A ring of 20 squares around 1/6 of a flux quantum

· A B C ·
D E F G H
I J ○ K L
M N ○ O P
Q R S T ·

A flux f = 1/6 threads the hole ○, and the lettered unit squares are field-free, with Neumann walls. Bound the lowest eigenvalue λ₁ of the continuum magnetic Laplacian.

Bounds, including those on the difference between two levels, are rounded outwards (lower ones down, upper ones up). Gaps and that difference come from the printed bounds.

For an upper bound, let ψ have constant modulus, and let its phase change only across the strips from the hole to the outside: S of length 1; BF, IJ, KL, MN and OP of length 2. They add like resistors, to Σ1/length = 7/2, so λ₁ ≤ (π/3)²/(20×7/2) ≤ 0.0157.

From below, split ψ into its means on the squares and a remainder, which costs at least π². That gives 1/λ₁ ≤ 1/a + 1/π², where a is the lowest level of the squares' graph Laplacian, with the phase π/3 on RS. Less 0.00722, that matrix has these Gaussian pivots:

square | neighbours | diagonal | pivot
A | B E | 1.99278 | 1.993
B | A C F | 2.99278 | 2.491
C | B G | 1.99278 | 1.591
D | E I | 1.99278 | 1.993
E | A D F J | 3.99278 | 2.863
F | B E G | 2.99278 | 1.942
G | C F H K | 3.99278 | 2.478
H | G L | 1.99278 | 1.589
I | D J M | 2.99278 | 2.364
J | E I N | 2.99278 | 1.822
K | G L O | 2.99278 | 2.458
L | H K P | 2.99278 | 1.702
M | I N Q | 2.99278 | 2.405
N | J M R | 2.99278 | 1.723
O | K P T | 2.99278 | 2.418
P | L O | 1.99278 | 0.685
Q | M R | 1.99278 | 1.392
R | N Q S | 2.99278 | 1.125
S | R T | 1.99278 | 1.104
T | O S | 1.99278 | 0.00013

All 20 are positive, so a > 0.00722 and λ₁ ≥ 0.00721. On Crouzeix–Raviart triangles of diameter h:

h | edges | Liu's bound | linear Ritz | gap/Ritz | time
1 | 133 | 0.00789 | 0.00983 | 20% | 20 ms
1/2 | 506 | 0.00839 | 0.00918 | 8.6% | 40 ms
1/4 | 1972 | 0.00861 | 0.00893 | 3.6% | 70 ms
1/8 | 7784 | 0.00870 | 0.00883 | 1.5% | 0.4 s

Given Liu's bound on a higher level, Lehmann–Goerisch with quartic elements encloses two.

f | graph bound | given | λ₁ | λ₂ | strips' bound
1/12 | 0.00180 | λ₃ ≥ 0.397 | 0.002203 to 0.002204 | 0.2478 to 0.2479 | π²/2520 ≤ 0.00392
1/6 | 0.00721 | λ₃ ≥ 0.437 | 0.008765 to 0.008766 | 0.2158 to 0.2159 | π²/630 ≤ 0.0157
1/4 | 0.0159 | λ₃ ≥ 0.484 | 0.01950 to 0.01951 | 0.1809 to 0.1810 | π²/280 ≤ 0.0353
1/3 | 0.0277 | λ₃ ≥ 0.532 | 0.03393 to 0.03394 | 0.1480 to 0.1481 | 2π²/315 ≤ 0.0627
5/12 | 0.0407 | λ₃ ≥ 0.574 | 0.05034 to 0.05035 | 0.1201 to 0.1202 | 5π²/504 ≤ 0.0980
1/2 | 0.0483 | λ₃ ≥ 0.594 | 0.06032 to 0.06034 | 0.1063 to 0.1064 | π²/70 ≤ 0.141

At f = 1/2 they avoid crossing by 0.0459 to 0.0461, and the lower quartic state has these probabilities, in percent and uncertified:

  · 8.2 8.0 7.6   ·
7.2 7.4 7.4 6.5 6.0
6.1 6.0   ○ 4.5 4.6
4.6 4.0   ○ 2.2 3.2
3.5 2.2 0.3 0.5   ·